The best order of 5 unequal ions in a linear harmonic trap

5 classical particles move on the x axis: 2 of kind A (charge q = 1, trap energy 0.5x² − 0.2x), 2 of kind B (charge q = 2, trap energy x²) and 1 of kind C (charge q = 2, trap energy x² − x). A pair at distance r adds qq′/r. Find the order in the ground state, and enclose its energy E₀.

Bounds, including the cost of other orders, are rounded outwards (lower ones down, upper ones up), and the closest rival's energy down and its slack up. Percentages come from the printed bounds.

In a fixed order each pair energy is convex in x′ − x, so it lies above its tangent at trial positions, a constant force qq′/r². The particles then decouple. With G the net force on one from the others and the linear term, minimizing kx²/2 − Gx, where k = q, gives E ≥ E_trial − Σ (kx − G)²/(2k) for that whole order. Take BBAAC at −1.75, −0.51, 0.42, 1.15, 2.18. For each later particle, a row gives the distance, the pair energy and the force on that particle.
B₁ | 1.24, 3.22581, 2.601 | 2.17, 0.92166, 0.425 | 2.9, 0.68966, 0.238 | 3.93, 1.01781, 0.259
B₂ | 0.93, 2.15054, 2.312 | 1.66, 1.20482, 0.726 | 2.69, 1.48699, 0.553
A₃ | 0.73, 1.36986, 1.877 | 1.76, 1.13636, 0.646
A₄ | 1.03, 1.94175, 1.885
particle | G | kx | slack
B₁ | −3.523 | −3.5 | 0.00013
B₂ | −0.99 | −1.02 | 0.00023
A₃ | 0.414 | 0.42 | 1.8×10⁻⁵
A₄ | 1.156 | 1.15 | 1.8×10⁻⁵
C₅ | 4.343 | 4.36 | 7.2×10⁻⁵
The rows' pair energies sum to 5.85494 + 4.84235 + 2.50622 + 1.94175, and the trap adds 6.33045. The minimum for BBAAC is therefore in [21.4752, 21.4758].

trial for BBAAC | lower | upper | gap/E₀
equal spacing 1 from −1.7, matched to the equilibrium | 18.4 | 22.0 | 17%
equilibrium rounded to 0.1 | 21.27 | 21.51 | 1.1%
equilibrium rounded to 0.01 | 21.47523 | 21.47571 | 0.0022%
equilibrium rounded to 0.001 | 21.475577 | 21.475632 | 0.00026%

The closest rival, BBACA, taken at −1.74, −0.49, 0.46, 1.44, 2.51, has the unbalanced forces 0.0005, 0.028, 0.049, −0.075, 0.008, so it can't go below its energy less its slack, 21.642 − 0.003 = 21.639. Certifying all 30 orders at their equilibria, in interval arithmetic, took 0.02 s. The table has the lowest 14 and the highest two.
rank | order | spacings | E, at least
1 | BBAAC | 1.24, 0.93, 0.73, 1.03 | 21.475628
2 | BBACA | 1.25, 0.95, 0.97, 1.07 | 21.642
3 | BABAC | 1.01, 0.91, 0.96, 1.05 | 21.667
4 | ABBAC | 1.08, 1.16, 0.97, 1.06 | 21.700
5 | BABCA | 1.02, 0.92, 1.22, 1.08 | 21.870
6 | ABBCA | 1.08, 1.17, 1.24, 1.09 | 21.910
7 | BBCAA | 1.27, 1.21, 0.94, 0.85 | 21.964
8 | BAABC | 0.99, 0.71, 0.89, 1.31 | 22.010
9 | ABABC | 1.07, 0.94, 0.90, 1.32 | 22.015
10 | AABBC | 0.85, 0.93, 1.14, 1.34 | 22.180
11 | BACBA | 1.03, 0.95, 1.09, 1.11 | 23.02
12 | ABCBA | 1.09, 1.21, 1.10, 1.12 | 23.07
13 | BCBAA | 1.30, 1.08, 0.96, 0.86 | 23.10
14 | BAACB | 1.00, 0.72, 0.91, 1.15 | 23.23
29 | CABAB | 0.91, 0.86, 0.90, 0.95 | 25.43
30 | CAABB | 0.90, 0.67, 0.84, 1.19 | 25.75
The first equilibrium's energy is at most 21.475629. So 21.475628 ≤ E₀ ≤ 21.475629, and the ground state is BBAAC. Any other order costs at least 0.16 more, about 0.75% of E₀.